The saturation field of the Hubbard model with correlated hopping on the pyrochlore lattice

Spin-½ electrons move on an infinite three-dimensional lattice with sites A, B, C and D in each cell. Each cell's bonds, with the far end's cell offset in brackets, are A–B, A–C, A–D, B–C, B–D, C–D, B–A(1,0,0), C–A(0,1,0), D–A(0,0,1), B–D(1,0,−1), B–C(1,−1,0), C–D(0,1,−1). Each site has six bonds.

  H = Σ_bonds [−t T_ij + κ(X_ij + X_ji)] + Σ_sites U d_i,

with T_ij = Σ_σ (c†_iσ c_jσ + h.c.), n_i = n_i↑ + n_i↓, d_i = n_i↑ n_i↓ and X_ij = Σ_σ (c†_iσ c_jσ + h.c.) n_i,−σ. Here t = 1, κ = 0.4 and U = 1. There is n = 1 electron per site. A field adds −ω times the total Sᶻ. What is the least ω = ω_c at which the state with all spins up is a ground state?

Bounds are rounded outwards (lower ones down, upper ones up), and Lanczos's values of Δ up. Percentages come from the printed bounds.

A lower bound on ω_c. The polarized state cannot hop, and is an eigenstate of H with energy 0 per site. If one flipped spin changes H by Δ, a dilute gas of them wins for ω < −Δ. Apply S⁻_A − 2 S⁻_B − 2 S⁻_C + 3 S⁻_D, summed over the cells R with phase exp(ik·R) at k = (0, 0, 0). Lanczos's recursion from this state has the diagonal elements 0, 1.8, 847/425, ≈3.2148, ≈2.7872 and squared couplings 5.76, 6.8, ≈4.7312, ≈5.4804. Numbers marked ≈ are rounded from exact fractions, which the later steps use. Two vectors give Δ = 0.9 − √(0.81 + 5.76) ≤ −1.6632, and further ones −2.2952, −2.4444 and −2.4837.
A larger basis has every configuration, up to translation, that H reaches in a few steps from a flip within one site. At k = (0, 0, 0) the proved bounds are:
steps | configurations | ω_c is at least
1 | 28 | 2.0145
2 | 100 | 2.4127
3 | 292 | 2.4824
4 | 604 | 2.5036
The flip can also fall apart. A hole at k = (0, 0, 0) changes H by at most −2.0000, and a distant down electron at k = (0, 0, 0) by at most −0.2000, so ω_c ≥ 2.2, which is no better.

An upper bound. Spread the terms of one cell of H − ωSᶻ − μ Σ n_i over equivalent places in a cluster operator h. The whole is then a positive sum of symmetric copies of h, so if all spins up is lowest in each, it is an exact ground state. The table has the least ω for which this was proved, with each type of term's total shared equally and with the shares optimized. All sites are equivalent. Sites are named by position, so B100 is site B of cell (1,0,0).
row | sites | bonds | equal weights | optimized | excess over 2.5036 | seconds
(a) | A000 B000 | 1 | 6.718 | 6.718 | 168% | <0.1
(b) | A000 B000 C000 | 3 | 4.453 | 4.453 | 78% | <0.1
(c) | A000 B000 C000 D000 | 6 | 3.403 | 3.403 | 36% | <0.1
(d) | A000 B000 C000 D000 A001 | 7 | 4.514 | 3.349 | 34% | 0.4
(e) | A001 B001 C001 D001 D010 A011 | 9 | 4.574 | 3.319 | 33% | 1
(f) | A011 B011 C011 D011 C101 D110 A111 | 12 | 4.275 | 3.156 | 26% | 2

Row (a), with sites numbered from 1 as listed, has bonds 12. At ω = 6.72 and μ = 2.642, take
  h = −12 T_12 + 9.6(X_12 + X_21)/2 + 4(d_1 + d_2)/2 − 10.568(n_1 + n_2)/2 − 26.88(Sᶻ_1 + Sᶻ_2)/2.
All spins up has −24.008. With Sᶻ lower by ½, 1, 3/2, … the lowest levels exceed that by about 0.004, 0.005, 13.44, 26.88. So ω_c ≤ 6.72. The table's 6.718 has a separate certificate, not shown, with less rounded coefficients.

Row (b) has bonds 12 13 23. At ω = 4.46 and μ = 2.005, take
  h = −12(T_12 + T_13 + T_23)/3 + 9.6(X_12 + X_13 + X_21 + X_23 + X_31 + X_32)/6 + 4(d_1 + d_2 + d_3)/3 − 8.02(n_1 + n_2 + n_3)/3 − 17.84(Sᶻ_1 + Sᶻ_2 + Sᶻ_3)/3.
All spins up has −16.94. The levels exceed that by about 0.03, 0.01, 0.02, 5.96, 11.93, 17.84. So ω_c ≤ 4.46. The table's 4.453 has a separate certificate.

Row (d) has bonds 12 13 14 23 24 34 45. At ω = 3.35 and μ = 1.473, take
  h = −5.873(T_12 + T_13 + T_23)/3 − 6.175(T_14 + T_24 + T_34)/3 + 0.048 T_45 + 4.835(X_12 + X_13 + X_21 + X_23 + X_31 + X_32)/6 + 2.936(X_14 + X_24 + X_34)/3 + 2.601(X_41 + X_42 + X_43)/3 − 0.3 X_45 − 0.472 X_54 + 2.378(d_1 + d_2 + d_3)/3 + 1.25 d_4 + 0.372 d_5 − 4.491(n_1 + n_2 + n_3)/3 − 1.541 n_4 + 0.14 n_5 − 9.655(Sᶻ_1 + Sᶻ_2 + Sᶻ_3)/3 − 3.46 Sᶻ_4 − 0.285 Sᶻ_5.
All spins up has −12.592. The levels exceed that by about 0.0001, 0.0004, 0.002, 0.008, 0.003, 0.31, 3.52, 6.79, 10.26, 13.40. So ω_c ≤ 3.35. The table's 3.349 has a separate certificate.

Row (e) has bonds 12 13 14 23 24 34 35 36 56. At ω = 3.32 and μ = 1.459, take
  h = −5.258(T_12 + T_14 + T_24)/3 − 5.925(T_13 + T_23 + T_34)/3 − 0.534(T_35 + T_36)/2 − 0.283 T_56 + 4.05(X_12 + X_14 + X_21 + X_24 + X_41 + X_42)/6 + 3.044(X_13 + X_23 + X_43)/3 + 2.756(X_31 + X_32 + X_34)/3 + 0.022(X_35 + X_36)/2 − 0.469(X_53 + X_63)/2 + 0.197(X_56 + X_65)/2 + 2.122(d_1 + d_2 + d_4)/3 + 1.192 d_3 + 0.686(d_5 + d_6)/2 − 3.998(n_1 + n_2 + n_4)/3 − 1.771 n_3 − 0.067(n_5 + n_6)/2 − 8.838(Sᶻ_1 + Sᶻ_2 + Sᶻ_4)/3 − 3.44 Sᶻ_3 − 1.002(Sᶻ_5 + Sᶻ_6)/2.
All spins up has −12.476. The levels exceed that by about 0.0005, 0.001, 0.002, 0.003, 0.009, 0.004, 0.44, 1.15, 4.10, 7.11, 10.36, 13.28. So ω_c ≤ 3.32. The table's 3.319 has a separate certificate.

Row (f) is best, and equal weights reach only 3.403. Result: 2.5036 ≤ ω_c ≤ 3.156. So no larger complex can lie more than 0.6524 per flip below the best of the trial states. The upper bound comes from row (f), by a separate certificate that is not shown.